Testing a local energy checked on a grid for a sextic single well

(a) A particle on the line has H = −d²/dx² + V with V = 2x⁶ + x⁴/4 + x³/2 + 2x (ħ²/2m = 1). E₀ is its lowest energy. Let C be the least value of Hξ/ξ at x = −1, 0 and 1, where ξ > 0 has −ξ′/ξ = 5x³/6 + 2x/3. Prove or refute the claim E₀ ≥ C.
(b) As in (a), with V = 2x⁶ + x⁴ + x³/2 + 2x and −ξ′/ξ = 7x³/12 + 11x/12.
(c) As in (a), with V = 2x⁶ + 4x⁴ + x³/2 + 2x and −ξ′/ξ = 23x/12 − 5x³/12.

Bounds are rounded outwards (lower ones down, upper ones up), and in the proof C is rounded towards E₀. Gaps and percentages come from the rounded numbers as printed.

(a) The local energy is 2x⁶ + x⁴/4 + x³/2 + 2x + (5x²/2 + 2/3) − (25x⁶/36 + 10x⁴/9 + 4x²/9) = 47x⁶/36 − 31x⁴/36 + x³/2 + 37x²/18 + 2x + 2/3, with the values
  x = −1: 47/36 − 31/36 − 1/2 + 37/18 − 2 + 2/3 = 2/3
  x = 0: 2/3
  x = 1: 47/36 − 31/36 + 1/2 + 37/18 + 2 + 2/3 = 17/3
so C = 2/3 < 0.67. But at x = −1/2 it is 47/2304 − 31/576 − 1/16 + 37/72 − 1 + 2/3 = 65/768, which is lower, so Barta's inequality with ξ does not give C.

For real W(x), integrating ‖ψ′ + Wψ‖² by parts gives H = A†A + U, with A = d/dx + W and U = V + W′ − W². As A†A ≥ 0, E₀ ≥ inf U, and a number lies under U if the difference can be written with no negative term. With W = kx³ + bx + a, U = (2 − k²)x⁶ + (1/4 − 2bk)x⁴ + (1/2 − 2ak)x³ + (3k − b²)x² + (2 − 2ab)x + b − a², and inf U is largest near a = 0.551, b = 1.31 and k = 0.950. For W = x³ + 5x/4 + 1/2,
  W′ = 3x² + 5/4 and W² = x⁶ + 5x⁴/2 + x³ + 25x²/16 + 5x/4 + 1/4
  U = x⁶ − 9x⁴/4 − x³/2 + 23x²/16 + 3x/4 + 1
  U − 7/8 = x⁶ − 9x⁴/4 − x³/2 + 23x²/16 + 3x/4 + 1/8 = (x + 1/4)²[(x² − x/4 − 13/12)² + (1/24)(x + 1/4)² + 7519/125568] + (1369/27904)(x + 73/74)² ≥ 0
so E₀ ≥ 7/8 > 0.87. That exceeds C, so the claim is true here.

Upper bound. The mean energy of any trial state is at least E₀. Take ψ = φ = e^(−4(x + 1/4)²/3), so that ψ′/φ = −8x/3 − 2/3. Averaging over the normalized φ², x is Gaussian with mean −1/4 and variance 3/16, so ⟨x⟩ = −1/4, ⟨x²⟩ = 1/4, ⟨x³⟩ = −5/32, ⟨x⁴⟩ = 23/128 and ⟨x⁶⟩ = 107/512. Then
  kinetic = ⟨64x²/9 + 32x/9 + 4/9⟩ = 16/9 − 8/9 + 4/9 = 4/3
  potential = ⟨2x⁶ + x⁴/4 + x³/2 + 2x⟩ = 107/256 + 23/512 − 5/64 − 1/2 = −59/512
and E₀ ≤ 4/3 − 59/512 = 1871/1536 < 1.22.

So 0.87 ≤ E₀ ≤ 1.22, a gap of 15% of the zero-point energy (2.35). Numerically (uncertified) E₀ ≈ 1.064. On the same scale the lower bound misses it by 8.3%, and the upper by 6.6%. C ≈ 0.667 lies below the numerical E₀ by 17% of that scale.

(b) The local energy is 2x⁶ + x⁴ + x³/2 + 2x + (7x²/4 + 11/12) − (49x⁶/144 + 77x⁴/72 + 121x²/144) = 239x⁶/144 − 5x⁴/72 + x³/2 + 131x²/144 + 2x + 11/12, with the values
  x = −1: 239/144 − 5/72 − 1/2 + 131/144 − 2 + 11/12 = 11/12
  x = 0: 11/12
  x = 1: 239/144 − 5/72 + 1/2 + 131/144 + 2 + 11/12 = 71/12
so C = 11/12 < 0.917. But at x = −1/2 it is 239/9216 − 5/1152 − 1/16 + 131/576 − 1 + 11/12 = 317/3072, which is lower, so Barta's inequality with ξ does not give C.

With W = kx³ + bx + a, U = (2 − k²)x⁶ + (1 − 2bk)x⁴ + (1/2 − 2ak)x³ + (3k − b²)x² + (2 − 2ab)x + b − a², and inf U is largest near a = 0.516, b = 1.45 and k = 0.999. For W = x³ + 7x/5 + 1/2,
  W′ = 3x² + 7/5 and W² = x⁶ + 14x⁴/5 + x³ + 49x²/25 + 7x/5 + 1/4
  U = x⁶ − 9x⁴/5 − x³/2 + 26x²/25 + 3x/5 + 23/20
  U − 239/225 = (x + 1/3)²[(x² − x/3 − 4/5)² + (1/45)(x + 5/12)² + 1189/10800] + (73/900)(x + 2/9)² ≥ 0
so E₀ ≥ 239/225 > 1.062. That exceeds C, so the claim is true here.

Upper bound. Take ψ = φ = e^(−4(x + 1/4)²/3), so that ψ′/φ = −8x/3 − 2/3. Averaging over the normalized φ², x is Gaussian with mean −1/4 and variance 3/16, so ⟨x⟩ = −1/4, ⟨x²⟩ = 1/4, ⟨x³⟩ = −5/32, ⟨x⁴⟩ = 23/128 and ⟨x⁶⟩ = 107/512. Then
  kinetic = ⟨64x²/9 + 32x/9 + 4/9⟩ = 16/9 − 8/9 + 4/9 = 4/3
  potential = ⟨2x⁶ + x⁴ + x³/2 + 2x⟩ = 107/256 + 23/128 − 5/64 − 1/2 = 5/256
and E₀ ≤ 4/3 + 5/256 = 1039/768 < 1.353.

So 1.062 ≤ E₀ ≤ 1.353, a gap of 12% of the zero-point energy (2.33). Numerically (uncertified) E₀ ≈ 1.2242. On the same scale the lower bound misses it by 7.0%, and the upper by 5.5%. C ≈ 0.9167 lies below the numerical E₀ by 13% of that scale.

(c) The local energy is 2x⁶ + 4x⁴ + x³/2 + 2x + (23/12 − 5x²/4) − (25x⁶/144 − 115x⁴/72 + 529x²/144) = 263x⁶/144 + 403x⁴/72 + x³/2 − 709x²/144 + 2x + 23/12, with the values
  x = −1: 263/144 + 403/72 − 1/2 − 709/144 − 2 + 23/12 = 23/12
  x = 0: 23/12
  x = 1: 263/144 + 403/72 + 1/2 − 709/144 + 2 + 23/12 = 83/12
so C = 23/12 > 1.916. But at x = −1/2 it is 263/9216 + 403/1152 − 1/16 − 709/576 − 1 + 23/12 = 5/3072, which is lower, so Barta's inequality with ξ does not give C.

Take ψ = φ = e^(−3(x + 1/4)²/2), so that ψ′/φ = −3x − 3/4. Averaging over the normalized φ², x is Gaussian with mean −1/4 and variance 1/6, so ⟨x⟩ = −1/4, ⟨x²⟩ = 11/48, ⟨x³⟩ = −9/64, ⟨x⁴⟩ = 115/768 and ⟨x⁶⟩ = 5809/36864. Then
  kinetic = ⟨9x² + 9x/2 + 9/16⟩ = 33/16 − 9/8 + 9/16 = 3/2
  potential = ⟨2x⁶ + 4x⁴ + x³/2 + 2x⟩ = 5809/18432 + 115/192 − 9/128 − 1/2 = 6337/18432
and E₀ ≤ 3/2 + 6337/18432 = 33985/18432 < 1.844. That is less than C, so the claim is false.

A valid lower bound. With W = bx³ + ax, U = (2 − b²)x⁶ + (4 − 2ab)x⁴ + x³/2 + (3b − a²)x² + 2x + a, and inf U is largest near a = 1.40 and b = 1.41. For W = 4x³/3 + 4x/3,
  W′ = 4x² + 4/3 and W² = 16x⁶/9 + 32x⁴/9 + 16x²/9
  U = 2x⁶/9 + 4x⁴/9 + x³/2 + 20x²/9 + 2x + 4/3
  U − 5/6 = 2x⁶/9 + 4x⁴/9 + x³/2 + 20x²/9 + 2x + 1/2 = 2(x + 1/2)² + (9/32)x²(x + 8/9)² + 2x⁶/9 + 47x⁴/288 ≥ 0
so E₀ ≥ 5/6 > 0.833.

So 0.833 ≤ E₀ ≤ 1.844, a gap of 41% of the zero-point energy (2.47). Numerically (uncertified) E₀ ≈ 1.6882. On the same scale the lower bound misses it by 35%, and the upper by 6.3%. C ≈ 1.9167 lies above the numerical E₀ by 9.3% of that scale.